Sums of squares for a spin-½ chain with XXZ, ZXX, XZ, ZX and YY terms

Each site n ∈ ℤ has a spin ½, with Pauli matrices Xₙ, Yₙ, Zₙ, and

H = Σₙ [−XₙXₙ₊₁Zₙ₊₂ − ZₙXₙ₊₁Xₙ₊₂ − 2 (XₙZₙ₊₁ + ZₙXₙ₊₁ + YₙYₙ₊₁)].

Bound the ground-state energy per site, e, by writing H as a constant plus squares.

Bounds are rounded outwards (lower ones down, upper ones up), but values after ≈ are rounded to the nearest. Gaps come from the printed numbers.

Term by term, e ≥ −8. Anticommuting terms do better, with a term shared among its translates where that helps: (−X₁Z₂ − X₂X₃Z₄ − X₂Z₃)² = 3 and (−Z₁X₂X₃ − 2Z₂X₃ − 2Y₃Y₄)² = 9, so e ≥ −√3 − 3 ≥ −4.733.

A square A†A has a nonnegative mean, and a Pauli string's lies in [−1, 1]. Write ≃ for equality once summed over translates.
A = 12 − 5X₂Z₃ − 5Z₂X₃ − 7Y₃Y₄ − 5Z₁X₂X₃ has A†A = 268 − 120X₂Z₃ + 50Y₂Y₃ − 120Z₂X₃ − 168Y₃Y₄ − 120Z₁X₂X₃ ≃ 268 − 120X₁Z₂ − 118Y₁Y₂ − 120Z₁X₂ − 120Z₁X₂X₃.
B = 12 − 7Y₁Y₂ − 5X₂Z₃ − 5Z₂X₃ − 5X₂X₃Z₄ has B†B = 268 − 168Y₁Y₂ − 120X₂Z₃ + 50Y₂Y₃ − 120Z₂X₃ − 120X₂X₃Z₄ ≃ 268 − 120X₁Z₂ − 118Y₁Y₂ − 120Z₁X₂ − 120X₁X₂Z₃.
The summand of H is then ≃ (1/120) A†A + (1/120) B†B − 67/15 − (1/30) Y₁Y₂, so e ≥ −67/15 − 1/30 = −9/2 ≈ −4.5000.

Matrix-product states of bond dimension χ give e ≤ −4.121 (χ = 2), −4.151 (χ = 4) and −4.153 (χ = 8 to 32). From its unrounded means, the best has ⟨A†A⟩ = 19.9 and ⟨B†B⟩ = 19.9. With their weights these contribute 0.166 + 0.166 = 0.332 to its excess of about 0.347 over −9/2, and the leftover strings the rest. The best product state found has −2.728, which puts the correlation energy at about 1.425. Gaps to −4.153 below are fractions of that.

A semidefinite program finds the best squares built from all strings, of limited length, in a window of sites, with leftover terms of H bounded by their size:

most factors | most sites spanned | window | strings | e ≥ | gap | time
1 | 1 | 4 | 13 | −8 | 270% | 0.01 s
1 | 1 | 12 | 37 | −8 | 270% | 0.02 s
2 | 2 | 4 | 40 | −4.355 | 14% | 0.02 s
2 | 2 | 10 | 112 | −4.234 | 5.7% | 0.3 s
2 | 3 | 6 | 100 | −4.209 | 3.9% | 0.2 s
3 | 3 | 4 | 112 | −4.312 | 11% | 0.2 s
3 | 3 | 6 | 208 | −4.185 | 2.2% | 3 s
2 | 3 | 10 | 184 | −4.176 | 1.6% | 3 s

So −4.176 ≤ e ≤ −4.153. The lower bound comes from the row (2, 3, 10), by a separate certificate that is not printed. The row (2, 3, 6) falls from −4.209 to −4.230 when the squares may not use Xₙ anywhere, −4.229 without Zₙ, −4.226 without Yₙ, −4.216 without XₙXₙ₊₁, −4.215 without ZₙZₙ₊₁, −4.214 without YₙXₙ₊₁, −4.214 without XₙYₙ₊₁ and −4.212 without ZₙYₙ₊₁. Other strings, which it uses no more than these, were not tested.

uncertified mean | best row's optimum | trial state
XₙXₙ₊₁Zₙ₊₂ | 0.394 | 0.387
ZₙXₙ₊₁Xₙ₊₂ | 0.394 | 0.387
XₙZₙ₊₁ | 0.566 | 0.571
ZₙXₙ₊₁ | 0.566 | 0.571
YₙYₙ₊₁ | 0.561 | 0.549